The magnetization curve of the spin-(1, ½) XXZ comb with single-ion anisotropy

Each cell n ∈ ℤ has spins aₙ and bₙ of lengths 1 and ½ (ħ = 1), and

H = H₀ − h Sᶻ_total, with H₀ = Σₙ [aˣₙaˣₙ₊₁ + aʸₙaʸₙ₊₁ + 1.5 aᶻₙaᶻₙ₊₁ + 0.5 (aˣₙbˣₙ + aʸₙbʸₙ) + 0.75 aᶻₙbᶻₙ − 0.25 (aᶻₙ)²].

Bound M, the ground state's Sᶻ per cell, for h ≥ 0.

Bounds on energies, M and h are rounded outwards (lower ones down, upper ones up). Widths come from the printed bounds.

Let e(h) be the ground-state energy per cell. At h = 2.4, the translates of

K = aˣ₁aˣ₂ + aʸ₁aʸ₂ + 1.5 aᶻ₁aᶻ₂ + 0.5 (aˣ₁bˣ₁ + aʸ₁bʸ₁) + 0.75 aᶻ₁bᶻ₁ − 0.25 (aᶻ₂)² − 1.4 aᶻ₁ − aᶻ₂ − 2.4 bᶻ₁

add up to H. The lowest sectors of K begin at −1.923 for total Sᶻ = −½ (5 states), −3.7691 for ½ (5), −3.367 for 3/2 (3) and −1.975 for 5/2 (1). So e(2.4) ≥ −3.770.

Below, L ≤ e comes in the same way from clusters of up to nine spins, with optimized weights. These are separate certificates, which are not printed, and L(2.4) = −3.269 improves on the bound from K. A matrix-product state with ⟨H₀⟩ ≤ ε and magnetization m (both rounded safely) gives e ≤ U = ε − hm, rounded up. Reversing all spins shows that M ≥ 0 for h > 0. A ground state at h is a trial state at h′, so (h′ − h)M ≤ U(h) − L(h′), and the best h′ on each side gives the last column. A cluster certificate proves M = 1.5 for h > 5.154.

h | ε | m | U | L | proved M
0 | −2.3419 | 0 | −2.3419 | −2.3467 | within ±0.019
0.4 | −2.3419 | 0 | −2.3419 | −2.3494 | 0 to 0.18
0.8 | −1.9836 | 0.5 | −2.3836 | −2.412 | 0.08 to 0.55
1.2 | −1.9836 | 0.5 | −2.5836 | −2.613 | 0.42 to 0.58
1.6 | −1.9836 | 0.5 | −2.7836 | −2.823 | 0.46 to 0.61
2 | −1.9836 | 0.5 | −2.9836 | −3.04 | 0.47 to 0.71
2.4 | −1.5529 | 0.6866 | −3.2007 | −3.269 | 0.49 to 0.86
2.8 | −1.2544 | 0.8019 | −3.4997 | −3.55 | 0.57 to 0.95
3.2 | −0.9483 | 0.9039 | −3.8407 | −3.883 | 0.72 to 1.05
3.6 | −0.5908 | 1.009 | −4.2232 | −4.259 | 0.85 to 1.15
4 | −0.1861 | 1.1155 | −4.6481 | −4.685 | 0.97 to 1.23
4.4 | 0.2249 | 1.2135 | −5.1145 | −5.138 | 1.07 to 1.33
4.8 | 0.6789 | 1.312 | −5.6187 | −5.646 | 1.20 to 1.40
5.2 | 1.625 | 1.5 | −6.175 | −6.175 | 1.5

The trial energy −2.3419 exceeds L(0.4) by at most 0.0075, so M ≤ 0.0075/(0.4 − h) below 0.4. For 0 < h ≤ 0.3, this keeps M within 0 to 0.075. The trial state at h = 0 has, averaged over n, ⟨aˣₙaˣₙ₊₁ + aʸₙaʸₙ₊₁⟩ = −0.376, ⟨aᶻₙaᶻₙ₊₁⟩ = −0.876, ⟨aˣₙbˣₙ + aʸₙbʸₙ⟩ = −0.153, ⟨aᶻₙbᶻₙ⟩ = −0.458 and ⟨(aᶻₙ)²⟩ = 0.924.

The trial states stay at m ≈ 1/2 (1/3 of saturation) from h = 0.8 to 2, but with U − L up to 0.0564 there, M is held only loosely. The trial state at h = 0.8 has, averaged over n, ⟨aᶻₙ⟩ = 0.008, ⟨bᶻₙ⟩ = 0.492, ⟨aˣₙaˣₙ₊₁ + aʸₙaʸₙ₊₁⟩ = −0.463, ⟨aᶻₙaᶻₙ₊₁⟩ = −0.835, ⟨aˣₙbˣₙ + aʸₙbʸₙ⟩ = −0.090, ⟨aᶻₙbᶻₙ⟩ = 0.002 and ⟨(aᶻₙ)²⟩ = 0.898.

At h = 1.6, the rows 0.8 and 2.4 give (−2.412 + 2.7836)/0.8 ≤ M ≤ (−2.7836 + 3.269)/0.8. That interval depends on the cluster (a run of sites in the order a₁, b₁, a₂, …) as follows.

best of up to three clusters of each length, by the sum of both L | L(0.8) | L(2.4) | M(1.6) | width, as a part of saturation | time
a₁b₁a₂ | −2.984 | −3.77 | 0 to 1.24 | 83% | 0.04 s
a₁…b₂ | −2.965 | −3.765 | 0 to 1.23 | 82% | 0.06 s
a₁…a₃ | −2.481 | −3.393 | 0.37 to 0.77 | 27% | 0.2 s
a₁…b₃ | −2.479 | −3.391 | 0.38 to 0.76 | 25% | 0.4 s
a₁…a₄ | −2.457 | −3.293 | 0.40 to 0.64 | 16% | 2 s
a₁…b₄ | −2.454 | −3.293 | 0.41 to 0.64 | 15% | 2 s
first table (up to 9 spins) | −2.412 | −3.269 | 0.46 to 0.61 | 10% | 8 s

The rounded table can't prove an exactly flat plateau, but it limits how wide one can be. A state of magnetization M has ⟨H₀⟩ ≥ L + hM for every row of the first table. To be a ground state it must lie at or below every trial energy, which is possible only between the fields listed here for chosen values of M.

M | ⟨H₀⟩ ≥ | lowest h | highest h
0 | −2.3467 | 0 | (−1.9836 + 2.3467)/0.5 ≤ 0.73
1/2 | −2.012 | (−2.012 + 2.3419)/0.5 ≥ 0.65 | (−1.5529 + 2.012)/(0.6866 − 0.5) ≤ 2.47
1 | −0.659 | (−0.659 + 0.9483)/(1 − 0.9039) ≥ 3.01 | (−0.1861 + 0.659)/(1.1155 − 1) ≤ 4.10